Moment bounds for ions of spin 1/2 and 3/2 joined by a ligand at 90°

The cluster has six orbitals and eight electrons, with model parameters in eV:
- ion A: orbital d₁ at ε = −1; U = 4
- ligand L: orbitals x and y at ε = −8; U = 4, J = 0.8
- ion B: orbitals d₁, d₂ and d₃ at ε = −6.6; U = 4, J = 0.6
Each atom has Σ εᵢnᵢ + U Σ nᵢ↑nᵢ↓, plus Kanamori's (U − 5J/2)nᵢnⱼ − 2J Sᵢ·Sⱼ + J(c†ᵢ↑c†ᵢ↓cⱼ↓cⱼ↑ + h.c.) for each pair of its orbitals. The hopping −t Σσ (c†ᵢσ cⱼσ + h.c.) has t = 0.85 for A(d₁)–L(x), A(d₁)–L(y) and B(d₁)–L(y); t = −0.85 for B(d₁)–L(x).

E(S) is this finite model's lowest energy with total spin S, measured from −30.2 eV, the rounded minimum without hopping. Do high-degree operators on single atoms or bilinears between atoms give the better lower bound?

Bounds are rounded outwards (lower ones down, upper ones up). Gaps and percentages come from the printed numbers, and those marked ≤ are rounded up.

Writing n(s) for n electrons with spin s, the interacting atoms have these lowest energies at and near their fillings:
- A: 0(0) at 0; 1(1/2) at −1; 2(0) at 2
- L: 2(0) at −12.8; 2(1) at −14.4; 3(1/2) at −16; 4(0) at −16
- B: 2(0) at −9.8; 2(1) at −11; 3(1/2) at −11.4; 3(3/2) at −13.2; 4(0) at −9; 4(1) at −10.2

Without hopping, a lowest state has 1(1/2) on A, 4(0) on L and 3(3/2) on B, at −1 − 16 − 13.2. With it, numerical eigenvectors give E(0) ≤ 0.4521, E(1) ≤ −0.82212 and E(2) ≤ −0.82899. For certified lower bounds we minimize ⟨H⟩ over symmetric moments that make ⟨X†Y⟩ positive semidefinite for X and Y in one list for the whole cluster, in a state annihilated by Σnᵢ − 8, by the total Sᶻ − S and S⁺, and by operators that lead to an impossible sector. The list always has 1, c, c† and the bilinears within each atom.

One route adds the bilinears between atoms, which gives the D, Q and G conditions. The other makes each interacting atom's density matrix positive, and adds the spin-½ parts of its cubic operators c†cc and quintic ones c†c†ccc, with adjoints, in which just one orbital, a hopping one, appears an odd number of times. For example, with L's orbitals numbered in order, the commutator of c₁↑ with that atom's energy is −8c₁↑ + 4n₁↓c₁↑ + 1.6n₂↑c₁↑ + 2.4n₂↓c₁↑ − 0.8S⁻₂c₁↓ + 0.8c†₁↓c₂↓c₂↑. Spin dressing adds Sᶻc↑ + S⁻c↓, with an ion's spin and another atom's hopping electron.

constraints | moments for each S | seconds | E(1) ≥ | E(2) ≥ | gap/|E(1)|
atomic density matrices | 165, 165 | 0.2 | −0.964 | −0.8445 | 17%
those + cubic | 315, 315 | 0.6 | −0.8877 | −0.82903 | 8.0%
those + cubic + quintic | 827, 827 | 4.4 | −0.8821 | −0.82900 | 7.3%
DQG | 278, 278 | 0.4 | −0.82214 | −0.82900 | ≤0.01%
DQG + atomic density matrices | 323, 323 | 0.9 | −0.82213 | −0.82900 | ≤0.01%
both routes | 923, 923 | 5.5 | −0.82213 | −0.82900 | ≤0.01%
both + spin dressing | 1227, 1227 | 12 | −0.82213 | −0.82900 | ≤0.01%

For the triplet, which hopping takes down to −0.822 eV, DQG ends within 0.02 meV, while the atomic route leaves 59.98 meV. The trial states put the triplet 6.87 meV above the quintet, and the table proves at least 6.86 meV. These are some uncertified optimal moments for S = 1, each rounded on its own, where a hop is Σσ (c†c + h.c.).

mean of | first row | with cubic | DQG | last row | trial state, symmetrized
electrons in A(d₁) | 1.000 | 1.047 | 1.100 | 1.100 | 1.100
electrons in L(x) | 1.839 | 1.871 | 1.900 | 1.900 | 1.900
electrons in L(y) | 1.839 | 1.871 | 1.900 | 1.900 | 1.900
electrons in B(d₁) | 1.000 | 1.090 | 1.100 | 1.100 | 1.100
electrons in B(d₂) | 1.161 | 1.060 | 1.000 | 1.000 | 1.000
spin squared on A | 0.750 | 0.715 | 0.675 | 0.675 | 0.675
spin squared on B | 3.188 | 3.380 | 3.574 | 3.574 | 3.574
hop A(d₁)–L(x) | 0.567 | 0.514 | 0.424 | 0.424 | 0.424
hop A(d₁)–L(y) | 0.567 | 0.514 | 0.424 | 0.424 | 0.424
hop L(x)–B(d₁) | −0.567 | −0.463 | −0.424 | −0.424 | −0.424
hop L(y)–B(d₁) | 0.567 | 0.463 | 0.424 | 0.424 | 0.424
spin product of A and B | −0.956 | −1.012 | −1.086 | −1.086 | −1.086

Scaling every hopping changes the comparison as follows, leaving out S = 2 (within 1 meV throughout).

S | factor | E(S) ≤ | with cubic | gap | DQG | gap
1 | 0.25 | −0.059443 | −0.05981 | 0.62% | −0.059445 | ≤0.01%
1 | 0.5 | −0.22953 | −0.2349 | 2.3% | −0.22954 | ≤0.01%
1 | 2 | −2.55729 | −2.966 | 16% | −2.55756 | ≤0.02%
1 | 4 | −8.4893 | −8.688 | 2.3% | −8.4916 | 0.027%